Temple's inequality by Wick ordering in two dimensions

(a) A particle in two dimensions has H = −∇² + V with V = 2x⁴ + y⁴/4 − xy²/10 + 4x² − xy/2 + 4y² (ħ²/2m = 1). E₀ is its lowest energy. Enclose E₀ from the mean and variance of H in a Gaussian.
(b) As in (a), with V = 2x⁴ + y⁴/4 − 2xy² + 4x² − xy/2 + 4y².

Bounds are rounded outwards (lower ones down, upper ones up), and energy variances are rounded up. Gaps and percentages come from the rounded numbers as printed.

(a) The ground state is unchanged by every reversal of coordinates that keeps V; let E₁ be the next such level. With V₀ = 4x² + 4y²,
  V − V₀ = 2(x² − y²/4 − 1/4)² + (1/8)(y² − 2x/5 − 1)² + (xy − 1/4)² + (49/50)(x − 5/98)² − 247/784
V₀'s first such excited state is the one that grows as x times its Gaussian, at 2 + 2 + 4 = 8, so E₁ ≥ 8 − 247/784 > 38/5 = ρ. If E₁ ≥ ρ, then (H − E₀)(H − ρ) ≥ 0, so a state of mean energy η < ρ and variance σ² gives Temple's bounds η − σ²/(ρ − η) ≤ E₀ ≤ η.

If a Gaussian φ² gives x the variance α, the Wick powers :x²: = x² − α, :x³: = x³ − 3αx and :x⁴: = x⁴ − 6αx² + 3α² are orthogonal, with ⟨(:xⁿ:)²⟩ = n!αⁿ. Mixed powers are their products. In them, the constant term of Hφ/φ is η and the rest gives σ².

Take φ = e^(−3x²/2 − y²), with variances (1/6, 1/4). Then
  Hφ/φ = 2x⁴ + y⁴/4 − xy²/10 − 5x² − xy/2 + 5
    = 2:x⁴: + (1/4):y⁴: − (1/10):xy²: − 3:x²: − (1/2):xy: + (3/8):y²: − (1/40):x: + 841/192
  σ² = 2²(1/54) + (1/4)²(3/32) + (1/10)²(1/48) + 3²(1/18) + (1/2)²(1/24) + (3/8)²(1/8) + (1/40)²(1/6) ≤ 0.609
with 82% of that from :x²:. So η = 841/192 and E₀ ≥ 841/192 − 0.609/(38/5 − 841/192) > 4.191.

Take φ = e^(−5x²/4 − y²), with variances (1/5, 1/4). Then
  Hφ/φ = 2x⁴ + y⁴/4 − xy²/10 − 9x²/4 − xy/2 + 9/2
    = 2:x⁴: + (1/4):y⁴: − (1/10):xy²: + (3/20):x²: − (1/2):xy: + (3/8):y²: − (1/40):x: + 6939/1600
  σ² = 2²(24/625) + (1/4)²(3/32) + (1/10)²(1/40) + (3/20)²(2/25) + (1/2)²(1/20) + (3/8)²(1/8) + (1/40)²(1/5) ≤ 0.192
with 80% of that from :x⁴:. So η = 6939/1600 and E₀ ≥ 6939/1600 − 0.192/(38/5 − 6939/1600) > 4.278.

So 4.278 ≤ E₀ ≤ 4.337, a gap of 1.4% of the zero-point energy. Numerically (uncertified) E₀ ≈ 4.3270. On the same scale the lower bounds 4.191 and 4.278 miss it by 3.1% and 1.1%, and the upper bounds 4.381 and 4.337 by 1.2% and 0.23%.

(b) With V₀ = 4x² + 25y²/9,
  V − V₀ = 2(x² − y²/4 − y/6 − 1/12)² + (1/8)(y² − 2y/3 − 7/9)² + (xy + x/3 − y + 1/12)² + (2/9)(x − 1/8)² + (2/9)(y − 1/24)² − 65/648
V₀'s first such excited state is the one that grows as y times its Gaussian, at 2 + 5/3 + 10/3 = 7, so E₁ ≥ 7 − 65/648 > 34/5 = ρ.

Take φ = e^(−3x²/2 − y²), with variances (1/6, 1/4). Then
  Hφ/φ = 2x⁴ + y⁴/4 − 2xy² − 5x² − xy/2 + 5
    = 2:x⁴: + (1/4):y⁴: − 2:xy²: − 3:x²: − (1/2):xy: + (3/8):y²: − (1/2):x: + 841/192
  σ² = 2²(1/54) + (1/4)²(3/32) + 2²(1/48) + 3²(1/18) + (1/2)²(1/24) + (3/8)²(1/8) + (1/2)²(1/6) ≤ 0.733
with 68% of that from :x²:. So η = 841/192 and E₀ ≥ 841/192 − 0.733/(34/5 − 841/192) > 4.077.

Take φ = e^(−4x²/3 − y²), with variances (3/16, 1/4). Then
  Hφ/φ = 2x⁴ + y⁴/4 − 2xy² − 28x²/9 − xy/2 + 14/3
    = 2:x⁴: + (1/4):y⁴: − 2:xy²: − (31/36):x²: − (1/2):xy: + (3/8):y²: − (1/2):x: + 1667/384
  σ² = 2²(243/8192) + (1/4)²(3/32) + 2²(3/128) + (31/36)²(9/128) + (1/2)²(3/64) + (3/8)²(1/8) + (1/2)²(3/16) ≤ 0.347
with 34% of that from :x⁴:. So η = 1667/384 and E₀ ≥ 1667/384 − 0.347/(34/5 − 1667/384) > 4.200.

So 4.200 ≤ E₀ ≤ 4.342, a gap of 3.3% of the zero-point energy. Numerically (uncertified) E₀ ≈ 4.3108. On the same scale the lower bounds 4.077 and 4.200 miss it by 5.4% and 2.6%, and the upper bounds 4.381 and 4.342 by 1.6% and 0.72%.